SU(4) electrons at fillings 2/5, 9/10 and 4/3 of the lowest Landau level, with Rytova–Keldysh screening

Electrons with four degenerate flavours on the infinite plane are confined to the lowest Landau level, with ν particles per flux quantum. Lengths are in magnetic lengths ℓ, and energies in e²/ℓ. The sheet is polarizable, with screening length 0.6. The pair potential is v(r) = ∫₀^∞ exp(−z) dz/√(r² + 0.36z²), with transform v̂(k) = 2π/(k(1 + 0.6k)). We bound ε, the least interaction energy per particle less the uniform mean field, over all flavour states, in this projected model.

Bounds are rounded outwards: lower ones and their terms down, and upper ones (the trial states' energies) up. Gaps and percentages come from the printed numbers.

The guiding centres Rⱼ have a structure factor s = ⟨|Σⱼ exp(ik·Rⱼ)|²⟩/N ≥ 0, averaged over angles and without the mean density's peak. Write x = k² and [f] = ∫s f exp(−x/2) dx. A particle has on average aₘ = 2ν − 2(−1)ᵐ + [Lₘ] ≥ 0 partners of relative angular momentum m, with Laguerre's Lₘ(x). Swapping a pair's flavours gives −(−1)ᵐ, so the SU(4) generators' structure factor, also nonnegative, has moments [Lₘ]′ = 15/2 − (5/4)aₘ for even m and −15/2 + (3/4)aₘ for odd m. With U = v̂/(4π), ε = ε₀ + [U]/2, where ε₀ = −½∫U exp(−x/2) dx = −0.44690, rounded down. Since s ≥ 0, any W ≤ U has [W] ≤ [U], and any Y ≥ 0 has [Y] ≥ 0. A certificate is a W whose moment the constraints bound from below. Interval arithmetic proves each inequality for all x > 0.

ν = 2/5.
W = 0.2006L₀ + 0.03L₁ = 0.2306 − 0.03x ≤ U

x | 0.5 | 1 | 2 | 3.3 | 7 | 10 | 15
U | 0.4965 | 0.3125 | 0.1913 | 0.1317 | 0.0730 | 0.0546 | 0.0388
W | 0.2156 | 0.2006 | 0.1706 | 0.1316 | 0.0206 | −0.0694 | −0.2194

So [W] = 0.3412 − 0.4612ν + 0.2006a₀ + 0.03a₁, and ε ≥ −0.44690 + 0.07836 = −0.36854.

ν = 9/10.
W = 0.070405L₀ − 0.0000075L₁ − 0.0000125L₂ + 0.0004325L₃ = 0.0708175 − 0.001265x + 0.001285x²/2 − 0.0004325x³/6 ≤ U
Y = 0.00002L₀ − 0.00001L₁ + 0.00001L₂ − 0.00001L₃ = 0.00001 + 0.00002x − 0.00002x²/2 + 0.00001x³/6 ≥ 0

x | 0.5 | 1 | 2 | 3.3 | 8.5 | 15
U | 0.4965 | 0.3125 | 0.1913 | 0.1317 | 0.0624 | 0.0388
W | 0.0703 | 0.0701 | 0.0703 | 0.0710 | 0.0622 | −0.0469
Y | 0.00002 | 0.00002 | 0.00002 | 0.00003 | 0.0005 | 0.0037

So [W] − [Y]′ = 0.13956 − 0.141635ν + 0.07043a₀ + 0.00044a₃, and ε ≥ −0.44690 + 0.00604 = −0.44086.

ν = 4/3. No short certificate was found that gains much.

Upper bounds come from Hartree–Fock states with full flavours and one partly filled. Uniform occupation f of a flavour gives its particles fε₀.

State | ν = 2/5 | ν = 9/10 | ν = 4/3
uniform occupation | −0.1787 | −0.4022 | −0.3724
stripes | −0.3088 (period 4.2) | −0.4171 (period 6.9) | −0.4075 (period 4.4)
triangular Wigner crystal | −0.3265 | −0.4207 (of holes) | −0.4135
triangular crystal of 2-particle bubbles | −0.3096 | −0.4090 (of holes) | −0.4063

Optimized lower bounds follow, first from the pair constraints up to a given m, and last with one group of them left out.

Constraints | ν = 2/5 | ν = 9/10 | ν = 4/3 | Time
s ≥ 0 alone | −0.4469 | −0.4469 | −0.4469 | –
m ≤ 1 | −0.3685 | −0.4439 | −0.4469 | 0.03 s
m ≤ 3 | −0.3654 | −0.4407 | −0.4469 | 0.04 s
m ≤ 5 | −0.3654 | −0.4406 | −0.4469 | 0.06 s
m ≤ 7 | −0.3654 | −0.4406 | −0.4469 | 0.06 s
m ≤ 11 | −0.3653 | −0.4406 | −0.4469 | 0.1 s
m ≤ 15 | −0.3653 | −0.4406 | −0.4469 | 0.1 s
m ≤ 19 | −0.3653 | −0.4406 | −0.4469 | 0.2 s
m ≤ 18 without aₘ ≥ 0 | −0.4469 | −0.4469 | −0.4469 | –
m ≤ 19 without the flavour channel | −0.3653 | −0.4406 | −0.4469 | –

With gaps relative to the best trial energy:
At ν = 2/5, −0.3653 ≤ ε ≤ −0.3265 (12%); at maximal polarization, the pair constraints of the one partly filled flavour give ε ≥ −0.3634.
At ν = 9/10, −0.4406 ≤ ε ≤ −0.4207 (4.7%); at maximal polarization, the pair constraints of the one partly filled flavour give ε ≥ −0.4213.
At ν = 4/3, −0.4469 ≤ ε ≤ −0.4135 (8.1%); at maximal polarization, the pair constraints of the one partly filled flavour give ε ≥ −0.4211.

The first amplitudes at the relaxations' optima are uncertified, and 0 means under 0.0005. They're left out for ν = 4/3.

m | 0 | 1 | 2 | 3 | 4 | 5 | 6 | 7
pseudopotential Vₘ | 0.684 | 0.412 | 0.319 | 0.269 | 0.237 | 0.214 | 0.197 | 0.183
ν = 2/5: aₘ with pair constraints | 0 | 0 | 0 | 0.07 | 5.83 | 0 | 0 | 0
in the best trial state | 0 | 0.58 | 0 | 2.01 | 0 | 2.12 | 0 | 1.28
ν = 9/10: aₘ with pair constraints | 0 | 2.33 | 3.67 | 0 | 0 | 2.36 | 6.67 | 0
in the best trial state | 0 | 3.56 | 0 | 3.56 | 0 | 3.56 | 0 | 3.56